Replacing the long-range repulsion in a 12-dot piece of the triangular lattice by a short-range lower bound

The dots, with one orbital each, lie on a triangular grid:

 1   2   3   4   5   6   7
   8   9      10      11
    12

The 17 nearest-neighbour bonds are 1–2–…–7, 8–9, 1–8, 2–8, 2–9, 3–9, 4–10, 5–10, 6–11, 7–11, 8–12 and 9–12. The Hamiltonian is H = −t Σ hᵢⱼ + U Σ nᵢ↑nᵢ↓ + Σ Vᵢⱼnᵢnⱼ, where hᵢⱼ = Σσ (c†ᵢσ cⱼσ + h.c.) hops along a bond. Here t = 1 and U = 6, so energies are in units of t. The last sum has each pair of dots once. At r spacings apart, Vᵢⱼ is 2/r rounded to 0.01.

E₀ is the lowest energy of this finite extended Hubbard model with four electrons. How much of the repulsion can a short-range model keep, while staying below it as an operator?

Bounds are rounded outwards (lower ones down, upper ones up), and the uniform repulsion W is rounded down. Errors come from the printed numbers.

Up to one-body terms the repulsion is ½Σᵢⱼ Vᵢⱼnᵢnⱼ, with Vᵢᵢ = U. Some of its rows are:
dot 1: 6.00, 2.00, 1.00, 0.67, 0.50, 0.40, 0.33, 2.00, 1.15, 0.55, 0.36, 1.00
dot 2: 2.00, 6.00, 2.00, 1.00, 0.67, 0.50, 0.40, 2.00, 2.00, 0.76, 0.44, 1.15
dot 3: 1.00, 2.00, 6.00, 2.00, 1.00, 0.67, 0.50, 1.15, 2.00, 1.15, 0.55, 1.00
dot 4: 0.67, 1.00, 2.00, 6.00, 2.00, 1.00, 0.67, 0.76, 1.15, 2.00, 0.76, 0.76
dot 5: 0.50, 0.67, 1.00, 2.00, 6.00, 2.00, 1.00, 0.55, 0.76, 2.00, 1.15, 0.58
dot 6: 0.40, 0.50, 0.67, 1.00, 2.00, 6.00, 2.00, 0.44, 0.55, 1.15, 2.00, 0.46

Put xᵢ = nᵢ − ρᵢ, with ρ = (0.27, 0.42, 0.2, 0.28, 0.37, 0.35, 0.4, 0.46, 0.39, 0.26, 0.34, 0.26) rounded from the density of H's numerical ground state and adjusted so that Σxᵢ = 0; all eigenvalues below are on such neutral vectors. If V − W is positive semidefinite on them, dropping ½x·(V − W)x can only lower the energy. This is Onsager's argument, and it leaves the repulsion W and a one-body potential. The simpler model's ground state, tried in the full H, also gives an upper bound. A uniform on-site W can be as large as V's least eigenvalue, 3.277, whose charge pattern is (0.02, −0.31, 0.53, −0.51, 0.40, −0.32, 0.10, 0.22, −0.20, 0.04, 0.05, −0.02). With W = 3.27, the dropped term's mean in H's numerical ground state is spread over V's eigenvectors as follows.

eigenvalue v | ⟨x²⟩ along it | ½(v − 3.27)⟨x²⟩
3.277 | 0.3005 | 0.001
3.478 | 0.3341 | 0.035
3.513 | 0.3494 | 0.042
3.645 | 0.3300 | 0.062
3.945 | 0.3307 | 0.112
4.078 | 0.3059 | 0.124
4.341 | 0.3013 | 0.161
5.274 | 0.2075 | 0.208
5.505 | 0.2280 | 0.255
7.135 | 0.0981 | 0.190
10.250 | 0.0216 | 0.075

A small semidefinite program then chooses, for each of three ranges, a W that is positive semidefinite on neutral vectors and makes that mean nearly least, and V − W ⪰ 0 is checked exactly after rounding. The longest-ranged W is not shown. The table has each entry where some W isn't 0.

dot or pair | V | W on-site | W up to one bond
1 | 6.00 | 3.92 | 5.01
2 | 6.00 | 3.26 | 4.57
3 | 6.00 | 3.16 | 4.46
4 | 6.00 | 3.21 | 4.32
5 | 6.00 | 3.23 | 4.13
6 | 6.00 | 3.31 | 4.89
7 | 6.00 | 3.91 | 5.46
8 | 6.00 | 3.33 | 4.83
9 | 6.00 | 3.32 | 4.47
10 | 6.00 | 3.94 | 4.21
11 | 6.00 | 3.93 | 5.22
12 | 6.00 | 3.94 | 4.85
1–2 | 2.00 | 0 | 0.85
1–8 | 2.00 | 0 | 0.95
2–3 | 2.00 | 0 | 0.70
2–8 | 2.00 | 0 | 0.77
2–9 | 2.00 | 0 | 0.59
3–4 | 2.00 | 0 | 0.67
3–9 | 2.00 | 0 | 0.59
4–5 | 2.00 | 0 | 0.50
4–10 | 2.00 | 0 | 0.49
5–6 | 2.00 | 0 | 0.60
5–10 | 2.00 | 0 | 0.38
6–7 | 2.00 | 0 | 1.24
6–11 | 2.00 | 0 | 1.11
7–11 | 2.00 | 0 | 1.41
8–9 | 2.00 | 0 | 0.74
8–12 | 2.00 | 0 | 0.93
9–12 | 2.00 | 0 | 0.77

Each interacting model's energy is certified by Cholesky factorization in every spin sector, in about 1.9 s. The best determinant found, which breaks spin symmetry with |n↑ − n↓| up to 0.39, gives −4.650, which is 0.401 above the last row's upper bound. Errors are measured from that bound, as shares of this correlation energy.

W | largest eigenvalue of V − W | dropped term's mean in H's state | Σ⟨nᵢ↑nᵢ↓⟩ in the simpler model | E₀ ≥ | E₀ ≤ | lower bound's error
none (Hartree) | 10.25 | 5.854 | 0.36 | −11.470 | −4.018 | 1601%
uniform on-site | 6.98 | 1.265 | 0.15 | −6.426 | −4.898 | 343%
on-site | 6.71 | 0.909 | 0.14 | −6.062 | −4.916 | 252%
up to one bond | 3.27 | 0.198 | 0.11 | −5.254 | −5.045 | 51%
up to two bonds | 0.79 | 0.108 | 0.10 | −5.160 | −5.050 | 27%
all of V | 0.00 | 0.000 | 0.10 | −5.052 | −5.051 | –

Cutting V off in the fluctuations x, while keeping the one-body potential, isn't safe. Taking U alone or U and the bonds' Vᵢⱼ as W leaves least eigenvalues of −2.72 and −2.95 in V − W, and gives energies of about −2.567 and −4.873, both above E₀.